Chiral 4-state clock chain, with J₁, J₂ and D₂

An infinite chain has angles φ that are multiples of 90°. The energy is the sum over i of w = J₁·cos(φᵢ − φᵢ₋₁) + J₂·cos(φᵢ − φᵢ₋₂) + D₂·cos(φᵢ − φᵢ₋₂ − 90°). Bound the least energy per site, E₀, over all sequences, for (J₁, J₂, D₂) = (1, 1, −1), (2, 3, 2) and (−3, −1, 2).

Only the turns φᵢ − φᵢ₋₁ matter. Write each as a digit, in units of 90°. A sequence is a walk v → v′ on 4 states, the last symbol, and w(x) is the cost of appending x. For any function u, u(v′) − u(v) telescopes, so E₀ ≥ min [w + u(v′) − u(v)] over all steps. Any cycle's mean cost is an upper bound, and the best u reaches the minimum mean cycle.

For (1, 1, −1), no step is cheaper than appending 2 to 0, so E₀ ≥ −1 − 1 = −2. Let fₖ(v) = min [w + fₖ₋₁(v′)], with f₀ = 0, be the least cost of k steps from v.

v | w(0) | w(1) | w(2) | w(3) | f₁ | f₂ | f₃ | f₄
0 | 2 | −1 | −2 | 1 | −2 | −3 | −5 | −6
1 | 0 | −1 | 0 | 1 | −1 | −2 | −3 | −5
2 | 0 | 1 | 0 | −1 | −1 | −3 | −4 | −6
3 | 2 | 1 | −2 | −1 | −2 | −3 | −5 | −6

Cutting the walk into free pieces of k steps gives E₀ ≥ min fₖ/k = −2, −3/2, −5/3, −3/2. Karp's algorithm finds the cycle (23), which gives E₀ ≤ −3/2, leaving gaps of 14%, 0, 4.8%, 0. Gaps are relative to the full range of the energy per site, from the minimum to the maximum mean cycle, 7/2. Take u = min [fₖ + (3/2)k] over k = 0 to 4. Then no excess Δ = w + u(v′) − u(v) + 3/2 is negative:

v | u | Δ(0) | Δ(1) | Δ(2) | Δ(3)
0 | −1/2 | 7/2 | 1 | 0 | 5/2
1 | 0 | 1 | 1/2 | 3/2 | 2
2 | 0 | 1 | 5/2 | 3/2 | 0
3 | −1/2 | 7/2 | 3 | 0 | 1/2

Δ vanishes along 3 → 2 → 3, which repeats (23), so E₀ = (2D₂ − J₁)/2 = −3/2. No other cycle ties. A cheapest fault, …(23) 3 (23)…, pays 1/2 on 3 → 3. Now vary D₂ alone. As E₀ is concave, certificates at the crossings and limits (not shown) prove the whole table.

a ground state | E₀ | range
(23) | (2D₂ − 1)/2 | D₂ ≤ −1/2
(1) | −1 | −1/2 ≤ D₂ ≤ 1/2
(12) | (−1 − 2D₂)/2 | D₂ ≥ 1/2

For (2, 3, 2), no step is cheaper than appending 2 to 0, so E₀ ≥ −2 − 3 = −5.

v | w(0) | w(1) | w(2) | w(3) | f₁ | f₂ | f₃ | f₄
0 | 5 | 2 | −5 | −2 | −5 | −7 | −11 | −14
1 | 4 | −3 | −4 | 3 | −4 | −7 | −10 | −13
2 | −1 | −2 | 1 | 2 | −2 | −6 | −9 | −12
3 | 0 | 3 | 0 | −3 | −3 | −6 | −9 | −12

So E₀ ≥ min fₖ/k = −5, −7/2, −11/3, −7/2. Karp's algorithm finds the cycle (1), which gives E₀ ≤ −3, leaving gaps of 25%, 6.3%, 8.3%, 6.3%. Gaps are relative to the full range, 8. Take u = min [fₖ + 3k] over k = 0 to 4. Then no excess Δ = w + u(v′) − u(v) + 3 is negative:

v | u | Δ(0) | Δ(1) | Δ(2) | Δ(3)
0 | −2 | 8 | 6 | 0 | 3
1 | −1 | 6 | 0 | 0 | 7
2 | 0 | 0 | 0 | 4 | 5
3 | 0 | 1 | 5 | 3 | 0

Δ vanishes along 1 → 1, which repeats (1), so E₀ = −J₂ = −3. Other cycles, such as (3), (02) and (12), have no excess either. In all, 6 steps on 4 states lie on such cycles. The largest eigenvalue of their adjacency matrix is the root 1.8019 of x³ − x² − 2x + 1, whose logarithm, 0.589, is the residual entropy per site. Now vary J₂ alone.

a ground state | E₀ | range
(2) | J₂ − 2 | J₂ ≤ −1
(12) | −3 | −1 ≤ J₂ ≤ 3
(1) | −J₂ | J₂ ≥ 3

For (−3, −1, 2), no step is cheaper than appending 0 to 3, so E₀ ≥ −3 − 2 = −5.

v | w(0) | w(1) | w(2) | w(3) | f₁ | f₂ | f₃ | f₄
0 | −4 | 2 | 4 | −2 | −4 | −8 | −12 | −16
1 | −1 | 1 | 1 | −1 | −1 | −6 | −10 | −14
2 | −2 | −2 | 2 | 2 | −2 | −6 | −10 | −14
3 | −5 | −1 | 5 | 1 | −5 | −9 | −13 | −17

So E₀ ≥ min fₖ/k = −5, −9/2, −13/3, −17/4. Karp's algorithm finds the cycle (0), which gives E₀ ≤ −4, leaving gaps of 13%, 6.7%, 4.4%, 3.3%. Gaps are relative to the full range, 15/2. Take u = min [fₖ + 4k] over k = 0 to 4. Then no excess Δ = w + u(v′) − u(v) + 4 is negative:

v | u | Δ(0) | Δ(1) | Δ(2) | Δ(3)
0 | 0 | 0 | 6 | 8 | 1
1 | 0 | 3 | 5 | 5 | 2
2 | 0 | 2 | 2 | 6 | 5
3 | −1 | 0 | 4 | 10 | 5

Δ vanishes along 0 → 0, which repeats (0), so E₀ = J₁ + J₂ = −4. No other cycle ties. A cheapest fault, …(0) 30 (0)…, pays 1 on 0 → 3. Now vary D₂ alone.

a ground state | E₀ | range
(01) | (2D₂ − 3)/2 | D₂ ≤ −5/2
(0) | −4 | −5/2 ≤ D₂ ≤ 5/2
(03) | (−3 − 2D₂)/2 | D₂ ≥ 5/2